Casimir bounds for Fe₆ as a sulfide-bridged prismane

All 6 sites are Fe²⁺ (s = 2). H = Σ J Sᵢ·Sⱼ over 12 bonds (model values, cm⁻¹):
J = 100 on 1–2, 1–6, 2–3, 3–4, 4–5, 5–6
J = 50 on 1–3, 1–5, 2–4, 2–6, 3–5, 4–6
Bound E₀, the lowest of its 15,625 energies, by splitting H into solvable pieces.

Bounds are rounded outwards (lower ones down, upper ones up). Gaps, the slack and its shares come from the printed numbers.

If H is a sum of pieces, E₀ is at least the sum of their lowest eigenvalues. S(A) sums the spins on the sites A, so S(A)² = Σ s(s+1) + 2Σ Sᵢ·Sⱼ. Two such spins of sizes a and b, coupled to c (written a ⊗ b → c), have S(A)·S(B) = [c(c+1) − a(a+1) − b(b+1)]/2. Images are under the 12 symmetries generated by (2 6)(3 5) and (1 2 3 4 5 6).

Minimizing each bond, E₀ ≥ −6×100×2×(2 + 1) − 6×50×2×(2 + 1) = −5400. That would need S₁·S(2,3,5,6) = −4×6 = −24, below its minimum −18.

A star is a site with some of its neighbours. A linear program shares the couplings among stars:
  25 S₁·S(2,3,6) ≥ −25×2×(6 + 1) = −350 [12 images]
Pairs in several pieces get their full J: 4×25 = 100 on 1–2; 2×25 = 50 on 1–3 (and pairs equivalent by symmetry). So E₀ ≥ −12×350 = −4200. No weights do better: ⟨Sᵢ·Sⱼ⟩ = −5 on 1–2, 1–6, 2–3, 3–4, 4–5, 5–6; −4 on 1–3, 1–5, 2–4, 2–6, 3–5, 4–6 obeys all such inequalities at this energy. But it makes S(1,2,3)² = 18 + 2×(−2×5 − 4) = −10, below its minimum 0.

Adding triangles:
  25 S(1,2,3)² ≥ 0; likewise S(1,2,6)², S(1,5,6)², S(2,3,4)², S(3,4,5)² and S(4,5,6)²
Pairs in several pieces get their full J: 2×50 = 100 on 1–2 (and pairs equivalent by symmetry). Subtract the squares' s(s+1) terms, 450×6 = 2700. So E₀ ≥ −2700. Bicliques such as S(1,4)·S(2,3,5,6) gain nothing.

S(A)², S(B)² and S(A)·S(B) commute, so mixed pieces are solvable too, bonded or not:
  25 S(1,2)·S(3,6) + 25 S(1,2)² is least at 2 ⊗ 4 → 2: 25×(−10) + 25×6 = −100 [6 images]
Pairs in several pieces get their full J: 50 + 2×25 = 100 on 1–2; 2×25 = 50 on 1–3 (and pairs equivalent by symmetry). Subtract the squares' s(s+1) terms, 300×6 = 1800. So E₀ ≥ −6×100 − 1800 = −2400.

Any state's mean energy bounds E₀ from above. A collinear state with 2, 5 down frustrates 1–3, 1–6, 3–4, 4–6 and gives −4×400 − 4×200 + 2×200 + 2×400 = −1200. In a coupled state Sᵢ acts as gᵢS(A) (projection theorem), with g = 1 at first. Joining A to B adds the energy K times the product S(A)·S(B), where K = Σ J gᵢgⱼ over the bonds between them:
  Align S(1,4) to 4: g = 1/2.
  Align S(2,5) to 4: g = 1/2.
  Align S(3,6) to 4: g = 1/2.
  S(2,5) with S(3,6), 4 ⊗ 4 → 4: product (20 − 20 − 20)/2 = −10, K = 2×100×(1/2)×(1/2) + 2×50×(1/2)×(1/2) = 75, energy −750; g scales by 1/2 and 1/2.
  S(1,4) with S(2,3,5,6), 4 ⊗ 4 → 0: product (0 − 20 − 20)/2 = −20, K = 4×100×(1/4)×(1/2) + 4×50×(1/4)×(1/2) = 75, energy −1500.
So E₀ ≤ −750 − 1500 = −2250, with S = 0.

method | certified E₀ | relative gap to −2287.6
12 bonds | ≥ −5400.0 | 136%
+ 66 stars | ≥ −4200.0 | 84%
+ 8 triangles | ≥ −2700.0 | 18%
+ 30 bicliques | ≥ −2700.0 | 18%
6 pieces as above | ≥ −2400.0 | 4.9%
SDP, ⟨O†O⟩ ≥ 0 for O linear in the spins (3 moments, <0.1 s) | ≥ −2700.1 | 18%
SDP, O quadratic (20 moments, <0.1 s) | ≥ −2311.1 | 1.0%
collinear | ≤ −1200.0 | 48%
coupled | ≤ −2250.0 | 1.6%
diagonalization (blocks ≤ 295, 0.1 s) | −2287.7 to −2287.6 | 0

Uncertified ⟨Sᵢ·Sⱼ⟩, averaged over images, in the ground state (coupled state in brackets): −2.76 (−2.50) on 1–2, −2.11 (−2.50) on 1–3. The last split's slack, −2287.6 + 2400 = 112.4, divides among its pieces by how far their means in that state (from unrounded correlations) exceed their minima:
piece | mean | minimum | share with images
25 S(1,2)·S(3,6) + 25 S(1,2)² | −81.3 | −100 | 100%

Diagonalization finds S = 0 for the ground state. It puts other total spins, led by 1, above −2212.9, so at least 74.7 cm⁻¹ higher.